Extended Bose–Hubbard model on the stacked kagome lattice at fixed chemical potential: moment bootstrap

Each site of the infinite stacked kagome lattice (kagome layers directly above one another) holds any number of bosons, n = b†b. A site has 4 in-plane bonds and 2 interlayer bonds.
H = −Σ_in-plane (b_i†b_j + h.c.) − 0.1 Σ_interlayer (b_i†b_j + h.c.) + 2 Σ_in-plane n_i n_j + 0.2 Σ_interlayer n_i n_j + 8 Σ n_i(n_i − 1) − 9 Σ n_i.
Bound e, the lowest energy per site over all particle numbers.

Bounds and proved ranges are rounded outwards (lower ends down, upper ends up). Gaps come from the rounded bounds.

For a first lower bound, dropping (b_i − b_j)†(b_i − b_j) ≥ 0 and n_i n_j ≥ 0 from every bond leaves 8n(n − 1) − 13.2n on each site. For n = 0, 1, 2, … this convex function starts 0, −13.2, −10.4, 8.4, so e ≥ −13.2.

Trial states give the upper bounds −5.70 from a mean-field product with ⟨n⟩ = 0.81 and |⟨b⟩| = 0.68; −5.85 from a product of clusters of 3 sites.

The bootstrap works with the moments of a large periodic lattice's ground state, which stays a ground state when averaged over the space group, complex conjugation and the global phase. Let 1 be a neighbour of site 0 across an in-plane bond and 2 be a neighbour across an interlayer bond, and average over the choices. Then
e = −9⟨n⟩ + 8⟨b†²b²⟩ − 4⟨b₀†b₁⟩ − 0.2⟨b₀†b₂⟩ + 4⟨n₀n₁⟩ + 0.2⟨n₀n₂⟩.
Minimizing this under constraints that the ground state obeys gives a lower bound. For any operators O, the matrix ⟨O†O′⟩ is positive (positivity), and ⟨[H, O]⟩ = 0 (stationarity). As no O can lower the energy, the matrix G(O, O′) = ½⟨O†[H, O′] + O′†[H, O]⟩ is positive too (stability). For example,
G(b, b) = 9⟨n⟩ − 16⟨b†²b²⟩ + 4⟨b₀†b₁⟩ + 0.2⟨b₀†b₂⟩ − 8⟨n₀n₁⟩ − 0.4⟨n₀n₂⟩
G(b†, b†) = −9 + 31.4⟨n⟩ + 16⟨b†²b²⟩ − 4⟨b₀†b₁⟩ − 0.2⟨b₀†b₂⟩ + 8⟨n₀n₁⟩ + 0.4⟨n₀n₂⟩
G(n, n) = 4⟨b₀†b₁⟩ + 0.2⟨b₀†b₂⟩
G(b², b²) = 2⟨b†²b²⟩ − 32⟨b†³b³⟩ + 8⟨b₀†²b₀b₁⟩ + 0.4⟨b₀†²b₀b₂⟩ − 16⟨b₀†²b₁†b₀²b₁⟩ − 0.8⟨b₀†²b₂†b₀²b₂⟩
G(b†b², b†b²) = −7⟨b†²b²⟩ − 39⟨b†³b³⟩ − 16⟨b†⁴b⁴⟩ + 8⟨b₀†²b₀b₁⟩ + 0.4⟨b₀†²b₀b₂⟩ − 8⟨b₀†²b₁†b₀²b₁⟩ − 0.4⟨b₀†²b₂†b₀²b₂⟩ + 4⟨b₀†³b₀²b₁⟩ + 0.2⟨b₀†³b₀²b₂⟩ − 8⟨b₀†³b₁†b₀³b₁⟩ − 0.4⟨b₀†³b₂†b₀³b₂⟩
G(b†², b†²) = −4 + 217.6⟨n⟩ + 190⟨b†²b²⟩ + 32⟨b†³b³⟩ − 16⟨b₀†b₁⟩ − 0.8⟨b₀†b₂⟩ + 64⟨n₀n₁⟩ + 3.2⟨n₀n₂⟩ − 8⟨b₀†²b₀b₁⟩ − 0.4⟨b₀†²b₀b₂⟩ + 16⟨b₀†²b₁†b₀²b₁⟩ + 0.8⟨b₀†²b₂†b₀²b₂⟩
G(b, b†b²) = −7⟨b†²b²⟩ − 16⟨b†³b³⟩ + 4⟨b₀†²b₀b₁⟩ + 0.2⟨b₀†²b₀b₂⟩ − 8⟨b₀†²b₁†b₀²b₁⟩ − 0.4⟨b₀†²b₂†b₀²b₂⟩

The first rung is positivity for the operators 1, b₀², b₀³, and b, b† and n on site 0 and its 6 neighbours. Later rungs add stationarity and stability, which grow with the moments in use, and these groups of operators with their adjoints (not counting any that the first rung has):
hops (12 operators): b_i†b_j, n_j on bonds at site 0
far (36 operators): b within two steps
cubics (62 operators): b_i, n_i b_i, n_i b_j, b_i†b_j² on the hops' bonds
pairs (25 operators): b_i², b_i b_j there
quartics (37 operators): b_i†²b_i², b_i†²b_i b_j, n_i n_j there
integers: ⟨O†(n₀ − m)(n₀ − m − 1)O′⟩ is positive, for m = 0…3 and O of degree 2 or less
Each dual certificate is checked in interval arithmetic. Its residual is controlled by a priori bounds ⟨b†ᵏbᵏ⟩ ≤ 1.9, 1.6, 0.69, 0.42, … for k = 1, 2, …, which follow from G(bᵏ, bᵏ) ≥ 0.

Each row keeps the earlier constraints. Where there was a choice, the first column shows the gap that each candidate would leave, and the best was taken. Gaps to −5.85 are relative to the size of the best trial state's hopping energy, which is 2.02.
gap if added | added | moments | largest matrix | e ≥ | gap | seconds (other candidates excluded)
– | first rung | 15 | 8 | −9.01 | 156% | 0.04
– | stationarity and stability | 52 | 8 | −9.01 | 156% | 0.04
hops 52%, far 156%, cubics 42%, pairs 156%, quartics 156%, integers 139% | cubics | 145 | 38 | −6.69 | 42% | 0.1
hops 32%, far 39%, pairs 38%, quartics 35%, integers 42% | hops | 272 | 38 | −6.50 | 32% | 0.2
far 30%, pairs 30%, quartics 28%, integers 29% | quartics | 1518 | 57 | −6.41 | 28% | 10
far 24%, pairs 26%, integers 25% | far | 2508 | 57 | −6.34 | 24% | 33
pairs 22%, integers 21% | integers | 2508 | 57 | −6.27 | 21% | 31
– | pairs | 2510 | 57 | −6.26 | 20% | 35
The last rung has 121 stationarity equations. Its gap is 40% without stability, 27% without quartics, 26% without cubics, 26% without hops, 25% without far, 22% without integers, 21% without pairs and still 20% without stationarity.

Some optimal moments of the first and last rungs follow. They are uncertified, and quantities at an optimum use their unrounded values. Extremizing a moment on the last rung, with the energy held below the best trial state's, proves a range for it. A dash marks a first-rung moment that isn't in e, or a range that wasn't calculated.
moment | first rung | last rung | proved range
⟨n⟩ | 1.00 | 0.82 | 0.67 to 0.97
⟨b†²b²⟩ | 0.00 | 0.10 | 0.03 to 0.18
⟨b₀†b₁⟩ | 1.00 | 0.55 | 0.33 to 0.62
⟨b₀†b₂⟩ | 1.000 | 0.352 | –
⟨n₀n₁⟩ | 1.000 | 0.604 | –
⟨b†³b³⟩ | – | 0.005 | –
At the last optimum, G(b, b†b²)² ≤ G(b, b) G(b†b², b†b²) reads 0.387² ≤ 2.90 × 0.413. The density is strictly between 0 and 1, which excludes a Mott insulator of integer filling. In all, −6.26 ≤ e ≤ −5.85. Fitted to the last rung's moments, the operator A ≈ b₀ + 1.98n₀b₀ − 0.48 Σ_in-plane b_j − 0.018 Σ_interlayer b_j + 0.12n₀ Σ_in-plane b_j − 0.0046n₀ Σ_interlayer b_j − 0.027 Σ_in-plane n_j b_j − 0.087 Σ_interlayer n_j b_j has ⟨A†A⟩ = 0.012 before rounding, against 0.82 for its first term alone, so its square is a nearly tight constraint.

With stationarity, stability, cubics, hops and quartics added, at other chemical potentials:
coefficient of Σ n | e ≥ | trial state's e | ⟨n⟩
−1 | −1.37 | −1.04 | 0.25 to 0.54
−5 | −3.47 | −3.01 | 0.45 to 0.78
−13 | −10.01 | −9.41 | 0.80 to 1.11
−17 | −14.11 | −13.51 | 0.93 to 1.26